A sum of squares for spinless fermions on a graph of seven sites and nine bonds

The c are fermion operators, and n = c†c. There are N particles. Enclose the lowest eigenvalue E₀ of
  (a) H = 3n₁n₂ + 2n₁n₃ + 3n₂n₄ + 3n₂n₅ + 2n₃n₆ + 2n₃n₇ + 3n₄n₅ + 3n₄n₇ + 3n₅n₆ − (c†₁c₂ + c†₁c₃ + c†₂c₄ + c†₂c₅ + c†₃c₆ + c†₃c₇ + c†₄c₅ + c†₄c₇ + c†₅c₆ + h.c.); N = 2
  (b) H = n₁n₂ + n₁n₃ + n₂n₄ + n₂n₅ + n₃n₆ + n₃n₇ + n₄n₅ + n₄n₇ + n₅n₆ + (c†₁c₂ + c†₁c₃ + c†₂c₄ + c†₂c₅ + c†₃c₆ + c†₃c₇ + c†₄c₅ + c†₄c₇ + c†₅c₆ + h.c.); N = 2

Bounds are rounded outwards (lower ones down, upper ones up). Unless stated otherwise, percentages come from the rounded numbers as printed.

(a) The aim is to write the energy as a constant plus squares A†A, whose means cannot be negative. H is unchanged by complex conjugation and the site permutations (1 6 7)(2 5 4) and (1 6)(2 5). Average the ground state over the group that these generate, and write ≃ between operators that then have equal means. Then H ≃ −6c†₁c₂ − 6c†₁c₃ − 6c†₂c₄ + 9n₁n₂ + 6n₁n₃ + 9n₂n₄. Take
  A₁ = 14c₁ − 8c₂ − 8c₃ + 5c₅ + 2c₇
    A₁†A₁ = 196n₁ + 64n₂ + 64n₃ + 25n₅ + 4n₇ − (112c†₁c₂ + 112c†₁c₃ − 70c†₁c₅ − 28c†₁c₇ − 64c†₂c₃ + 40c†₂c₅ + 16c†₂c₇ + 40c†₃c₅ + 16c†₃c₇ − 10c†₅c₇ + h.c.) ≃ 200n₁ + 89n₂ + 64n₃ − 224c†₁c₂ − 256c†₁c₃ + 128c†₁c₄ + 56c†₁c₆ + 48c†₂c₃ − 80c†₂c₄
  A₂ = 3c†₁ + 3c†₂ + 2c†₃ + 4c†₄ + 4c†₅ + 3c†₆ + 3c†₇
    A₂†A₂ = 72 − 9n₁ − 9n₂ − 4n₃ − 16n₄ − 16n₅ − 9n₆ − 9n₇ − (9c†₁c₂ + 6c†₁c₃ + 12c†₁c₄ + 12c†₁c₅ + 9c†₁c₆ + 9c†₁c₇ + 6c†₂c₃ + 12c†₂c₄ + 12c†₂c₅ + 9c†₂c₆ + 9c†₂c₇ + 8c†₃c₄ + 8c†₃c₅ + 6c†₃c₆ + 6c†₃c₇ + 16c†₄c₅ + 12c†₄c₆ + 12c†₄c₇ + 12c†₅c₆ + 12c†₅c₇ + 9c†₆c₇ + h.c.) ≃ 72 − 27n₁ − 41n₂ − 4n₃ − 66c†₁c₂ − 36c†₁c₃ − 132c†₁c₄ − 54c†₁c₆ − 44c†₂c₃ − 80c†₂c₄
  A₃ = n₂ − c†₂c₅ (a G condition, as squares of one-body operators are called)
    A₃†A₃ = n₂ + n₅ − n₂n₅ − (c†₂c₅ + h.c.) ≃ 2n₂ − 2c†₂c₄ − n₂n₄
  (Σn − 2) ≃ −2 + 3n₁ + 3n₂ + n₃, whose mean is 0
Let W = A₁†A₁ + A₂†A₂ + 64A₃†A₃ − 59(Σn − 2), and compare it with the energy term by term:
operator | coefficient in W | in 48H
c†₁c₂ | −224 − 66 = −290 | −288
c†₁c₃ | −256 − 36 = −292 | −288
c†₂c₄ | −80 − 80 + 64·(−2) = −288 | −288
n₁n₂ | 0 | 432
n₁n₃ | 0 | 288
n₂n₄ | 64·(−1) = −64 | 432
n₁ | 200 − 27 − 59·3 = −4 | 0
c†₁c₄ | 128 − 132 = −4 | 0
c†₁c₆ | 56 − 54 = 2 | 0
n₂ | 89 − 41 + 64·2 − 59·3 = −1 | 0
c†₂c₃ | 48 − 44 = 4 | 0
n₃ | 64 − 4 − 59 = 1 | 0
1 | 72 − 59·(−2) = 190 | 0
So 48H ≃ W − 190 + 4n₁ + n₂ − n₃ + 2c†₁c₂ + 4c†₁c₃ + 4c†₁c₄ − 2c†₁c₆ − 4c†₂c₃ + 432n₁n₂ + 288n₁n₃ + 496n₂n₄. As ⟨W⟩ ≥ 0 and products of n's have means in [0, 1] and the other terms in [−½, ½], E₀ ≥ (−190 − 1 − 1 − 2 − 2 − 1 − 2)/48 = −199/48 ≥ −4.1459.

For an upper bound, take the product (unnormalized; a ket lists its sites' occupations, and its own creation operators stand in the order of those sites):
  |1000⟩ + 2|0100⟩ + |0010⟩ + |0001⟩ on sites 1, 3, 6 and 7, with ⟨c†₁c₃⟩ = ⟨c†₃c₆⟩ = ⟨c†₃c₇⟩ = 2/7, ⟨n₁⟩ = ⟨n₇⟩ = ⟨n₆⟩ = 1/7, ⟨n₁n₃⟩ = ⟨n₃n₆⟩ = ⟨n₃n₇⟩ = 0
  |100⟩ + |010⟩ + |001⟩ on sites 2, 4 and 5, with ⟨c†₂c₄⟩ = ⟨c†₂c₅⟩ = ⟨c†₄c₅⟩ = ⟨n₂⟩ = ⟨n₄⟩ = ⟨n₅⟩ = 1/3, ⟨n₂n₄⟩ = ⟨n₂n₅⟩ = ⟨n₄n₅⟩ = 0
The blocks are created one after another. Between two of them, hopping has mean 0, and densities are independent. This gives −6·(2/7) − 6·(1/3) = −26/7 from the hopping and 3·(1/7)·(1/3) + 6·(1/3)·(1/7) = 3/7 from the interaction. So ⟨H⟩ = −23/7 ≤ −3.2857.

Hence −4.1459 ≤ E₀ ≤ −3.2857, a gap of 23% of the energy that the trial state gains by hopping (3.714). Numerically (uncertified) E₀ ≈ −3.5300, so the lower bound has 72% of the slack. Of the unrounded lower bound's slack in the ground state, in shares rounded to add up, the squares in turn hold 7%, 19%, 4%, and the leftover terms 70%.

(b) Average as before. Then H ≃ 6c†₁c₂ + 6c†₁c₃ + 6c†₂c₄ + 3n₁n₂ + 3n₁n₃ + 3n₂n₄. Take
  A₁ = c₁ + 2c₃ + c₆ + c₇
    A₁†A₁ = n₁ + 4n₃ + n₆ + n₇ + (2c†₁c₃ + c†₁c₆ + c†₁c₇ + 2c†₃c₆ + 2c†₃c₇ + c†₆c₇ + h.c.) ≃ 3n₁ + 4n₃ + 12c†₁c₃ + 6c†₁c₆
  A₂ = 5c₂ + 10c₄ + 2c₅ − 4c₆ + 9c₇
    A₂†A₂ = 25n₂ + 100n₄ + 4n₅ + 16n₆ + 81n₇ + (50c†₂c₄ + 10c†₂c₅ − 20c†₂c₆ + 45c†₂c₇ + 20c†₄c₅ − 40c†₄c₆ + 90c†₄c₇ − 8c†₅c₆ + 18c†₅c₇ − 36c†₆c₇ + h.c.) ≃ 97n₁ + 129n₂ + 164c†₁c₂ + 6c†₁c₄ − 72c†₁c₆ + 160c†₂c₄
  A₃ = n₃ + 3c†₃c₆ + 8n₃n₇ − 5n₅n₆
    A₃†A₃ = n₃ + 9n₆ − 9n₃n₆ + 80n₃n₇ + 25n₅n₆ − 10n₃n₅n₆ − 80n₃n₅n₆n₇ + (3c†₃c₆ + 24n₇c†₃c₆ + h.c.) ≃ 9n₁ + n₃ + 6c†₁c₃ + 25n₁n₂ + 71n₁n₃ + 48n₁c†₃c₆ − 10n₁n₂n₃ − 80n₁n₂n₃n₆
  A₄ = 5 − 5n₃ − 6n₆ + 2c†₁c₃ − c†₆c₃ + 2c†₇c₃ (a G condition)
    A₄†A₄ = 25 − 16n₃ − 24n₆ − 4n₁n₃ + 59n₃n₆ − 4n₃n₇ + (10c†₁c₃ + c†₃c₆ + 10c†₃c₇ + 2n₃c†₁c₆ − 4n₃c†₁c₇ + 2n₃c†₆c₇ − 12n₆c†₁c₃ − 12n₆c†₃c₇ + h.c.) ≃ 25 − 24n₁ − 16n₃ + 42c†₁c₃ + 51n₁n₃ − 48n₁c†₃c₆
  (Σn − 2) ≃ −2 + 3n₁ + 3n₂ + n₃, whose mean is 0
Let W = 36A₁†A₁ + 3A₂†A₂ + A₃†A₃ + A₄†A₄ − 129(Σn − 2):
operator | in W | in 80H
c†₁c₂ | 3·164 = 492 | 480
c†₁c₃ | 36·12 + 6 + 42 = 480 | 480
c†₂c₄ | 3·160 = 480 | 480
n₁n₂ | 25 | 240
n₁n₃ | 71 + 51 = 122 | 240
n₂n₄ | 0 | 240
n₁ | 36·3 + 3·97 + 9 − 24 − 129·3 = −3 | 0
c†₁c₆ | 36·6 + 3·(−72) = 0 | 0
n₃ | 36·4 + 1 − 16 − 129 = 0 | 0
n₂ | 3·129 − 129·3 = 0 | 0
c†₁c₄ | 3·6 = 18 | 0
n₁n₂n₃ | −10 | 0
n₁c†₃c₆ | 48 − 48 = 0 | 0
n₁n₂n₃n₆ | −80 | 0
1 | 25 − 129·(−2) = 283 | 0
So 80H ≃ W − 283 + 3n₁ − 12c†₁c₂ − 18c†₁c₄ + 215n₁n₂ + 118n₁n₃ + 240n₂n₄ + 10n₁n₂n₃ + 80n₁n₂n₃n₆. Thus E₀ ≥ (−283 − 6 − 9)/80 = −3.725.

For an upper bound, fill the orthogonal orbitals (2, −3, 0, −1, 4, −2, 1) and (−2, 0, 4, 1, 1, −2, −3). Then γᵢⱼ = ⟨c†ᵢcⱼ⟩ is the sum of vᵢvⱼ/|v|² over the orbitals v, so γ₁₁ = γ₆₆ = 8/35, γ₂₂ = 9/35, γ₃₃ = 16/35, γ₄₄ = 2/35, γ₅₅ = 17/35, γ₇₇ = 2/7, γ₁₂ = −6/35, γ₁₃ = γ₃₆ = −8/35, γ₂₄ = 3/35, γ₂₅ = γ₃₇ = −12/35, γ₄₅ = −3/35, γ₄₇ = −4/35, γ₅₆ = −2/7. By Wick's theorem, ⟨nᵢnⱼ⟩ = γᵢᵢγⱼⱼ − γᵢⱼ², so ⟨n₁n₂⟩ = ⟨n₅n₆⟩ = 36/1225, ⟨n₁n₃⟩ = ⟨n₃n₆⟩ = 64/1225, ⟨n₂n₄⟩ = ⟨n₂n₅⟩ = 9/1225, ⟨n₃n₇⟩ = 16/1225, ⟨n₄n₅⟩ = 1/49, ⟨n₄n₇⟩ = 4/1225. This gives 2·(−6/35) + 4·(−8/35) + 2·(3/35) + 4·(−12/35) + 2·(−3/35) + 2·(−4/35) + 2·(−2/7) = −24/7 from the hopping and 2·(36/1225) + 2·(64/1225) + 2·(9/1225) + 16/1225 + 1/49 + 4/1225 = 263/1225 from the interaction. So ⟨H⟩ = −3937/1225 ≤ −3.2138.

Hence −3.725 ≤ E₀ ≤ −3.2138, a gap of 15% of the energy that the trial state gains by hopping (3.429). Numerically E₀ ≈ −3.2852, so the lower bound has 86% of the slack. The squares hold 2%, 7%, 6%, 9%, and the leftover terms 76%.